Contact forces on a line: energy bounds for AAABC with masses 1 : 6 : 1

Particles on a continuous line, at zero total momentum, have H = Σpᵢ²/2mᵢ − Σgᵢⱼ δ(xᵢ − xⱼ), with ħ = 1, masses m_A = 1, m_B = 6 and m_C = 1, and couplings g_AA = 1, g_AB = 3, g_AC = 0 and g_BC = 1. Like particles are bosons. Bound the bottom E of the spectrum of AAABC, and test its stability.

Bounds given as decimals are rounded outwards (lower ones down, upper ones up), and decimal values of ε down. Percentages come from the printed numbers.

Pairs. If the kinetic energy is shared out as Σaᵢⱼpᵢⱼ², with pᵢⱼ conjugate to xᵢ − xⱼ, each attractive pair contributes at least −g²/4a. With μ the reduced mass, the naive a = 1/(8μ) drops the pairs' overall motion, and Hall and Post's a = (mᵢ + mⱼ)/(2μΣm) does not. Their optimized version also mixes spectators' momenta into each pᵢⱼ (particles are numbered alphabetically). Percentages are gaps to the best upper bound, relative to its size.
The attractive pairs AA, AB and BC get a = (1/4, 7/48, 7/48) and E ≥ 3 × (−1) + 3 × (−108/7) − 12/7 = −51 (203%), or a = (1/5, 49/120, 49/120) and E ≥ 3 × (−5/4) + 3 × (−270/49) − 30/49 = −585/28 (24%). With p₁₂ = (p₁ − p₂)/2, p₁₄ = (p₁ − p₄)/2 − (7/19)(p₂ + p₃ + p₅) and p₄₅ = (p₄ − p₅)/2 + (119/243)(p₁ + p₂ + p₃), the shares can be a = (0.1941, 0.4699, 0.5432), rounded down, and E ≥ −18.69 (11%).

Orderings. Cut space into the orderings of the particles, and split each contact's g into shares y and y′ for the two orderings that meet there. In one ordering, give the particles numbers u that step up by y from left to right. Completing the squares |∂ᵢΨ + 2mᵢuᵢΨ|², with Σmu shifted to 0, absorbs those shares and leaves the energy ε = −2[Σmu² − (Σmu)²/Σm], so E ≥ min ε. One choice is y = g/2. Another is Barta's, 2mᵢuᵢ = −∂ᵢ ln ψ for ψ = exp(−Σκᵢⱼ|xᵢ − xⱼ|) with κ = μg, and then ε is ψ's local energy. Mirror images are counted together.
Here κ = 1/2 (AA), 18/7 (AB), 0 (AC) and 6/7 (BC).
ordering | ε for y = g/2 | 2mu from ψ | its ε
AAABC | −389/20 | −25/7, −18/7, −11/7, 48/7, 6/7 | −745/49
AAACB | −101/20 | −25/7, −18/7, −11/7, −6/7, 60/7 | −853/49
AABAC | −429/20 | −25/7, −18/7, 12/7, 25/7, 6/7 | −817/49
AABCA | −49/4 | −25/7, −18/7, 12/7, 6/7, 25/7 | −817/49
AACAB | −261/20 | −25/7, −18/7, −6/7, −11/7, 60/7 | −853/49
AACBA | −149/20 | −25/7, −18/7, −6/7, 24/7, 25/7 | −853/49
ABAAC | −109/5 | −25/7, −24/7, 18/7, 25/7, 6/7 | −853/49
ABACA | −81/5 | −25/7, −24/7, 18/7, 6/7, 25/7 | −853/49
ACAAB | −69/4 | −25/7, −6/7, −18/7, −11/7, 60/7 | −853/49
BAAAC | −461/20 | −60/7, 11/7, 18/7, 25/7, 6/7 | −853/49
Halving is limited by BAAAC, where u = (0, 3/2, 2, 5/2, 5/2) and E ≥ −2[75/4 − (17/2)²/10] = −461/20 (37%). Barta's choice is limited by AAACB, and gives E ≥ −853/49 (3.5%).

Best shares. Maximizing min ε, with y + y′ ≥ g at each contact, is a convex problem, whose solution is rounded here. The last column compares its multipliers with the orderings' probabilities in the best one-term trial state, each rounded so that they add up to 1.
ordering | y | ε | probability
AAABC | 0.5, 0.5, 1.453, −0.091 | −16.83 | 0.142 / 0.151
AAACB | 0.5, 0.5, 0.377, 1.091 | −16.84 | 0.017 / 0.016
AABAC | 0.5, 1.496, 1.547, −1.269 | −16.83 | 0.267 / 0.270
AABCA | 0.5, 1.46, 0.329, 1.269 | −16.83 | 0.068 / 0.068
AACAB | 0.5, 0.858, −0.377, 1.482 | −16.84 | 0.019 / 0.018
AACBA | 0.5, 0.848, 0.671, 1.518 | −16.83 | 0.045 / 0.044
ABAAC | 1.537, 1.504, 0.5, −1.304 | −16.84 | 0.248 / 0.243
ABACA | 1.521, 1.54, −0.848, 1.304 | −16.84 | 0.062 / 0.061
ACAAB | 1.326, −0.858, 0.5, 1.479 | −16.83 | 0.026 / 0.026
BAAAC | 1.463, 0.5, 0.5, −1.326 | −16.84 | 0.106 / 0.103
So E ≥ −16.84, and with six decimals in y, E ≥ −16.8295 (0.047%, 0.09 s).

Upper bounds. The state exp(−Σ c × gap between neighbours) is continuous if each rate c depends only on the two groups that the gap separates, and an ordering then has weight Π1/c, as does its mirror image.
Barta's ψ has c = 25/7 (A|AABC), 60/7 (B|AAAC), 6/7 (C|AAAB), 43/7 (AA|ABC), 7 (AB|AAC), 31/7 (AC|AAB) and 54/7 (BC|AAA), and the weighted mean of its ε gives E ≤ −16.80. Rates (3.6, 8.5, 0.91, 6.2, 6.9, 4.4, 7.9) give −16.8189, and a sum of six such terms gives −16.8216 (2.1 s).

Result. The same method bounds the fragments, whose energies are the break-up thresholds. For the whole cluster, −16.8295 ≤ E ≤ −16.8216. The thresholds obey E(AAAB) ≥ −16.3824, E(AABC) ≥ −9.6773, E(AAB) + E(AC) ≥ −9.2347 and E(ABC) + E(AA) ≥ −4.5438, and the rest are no lower than the last, so AAABC is stable by at least 0.43.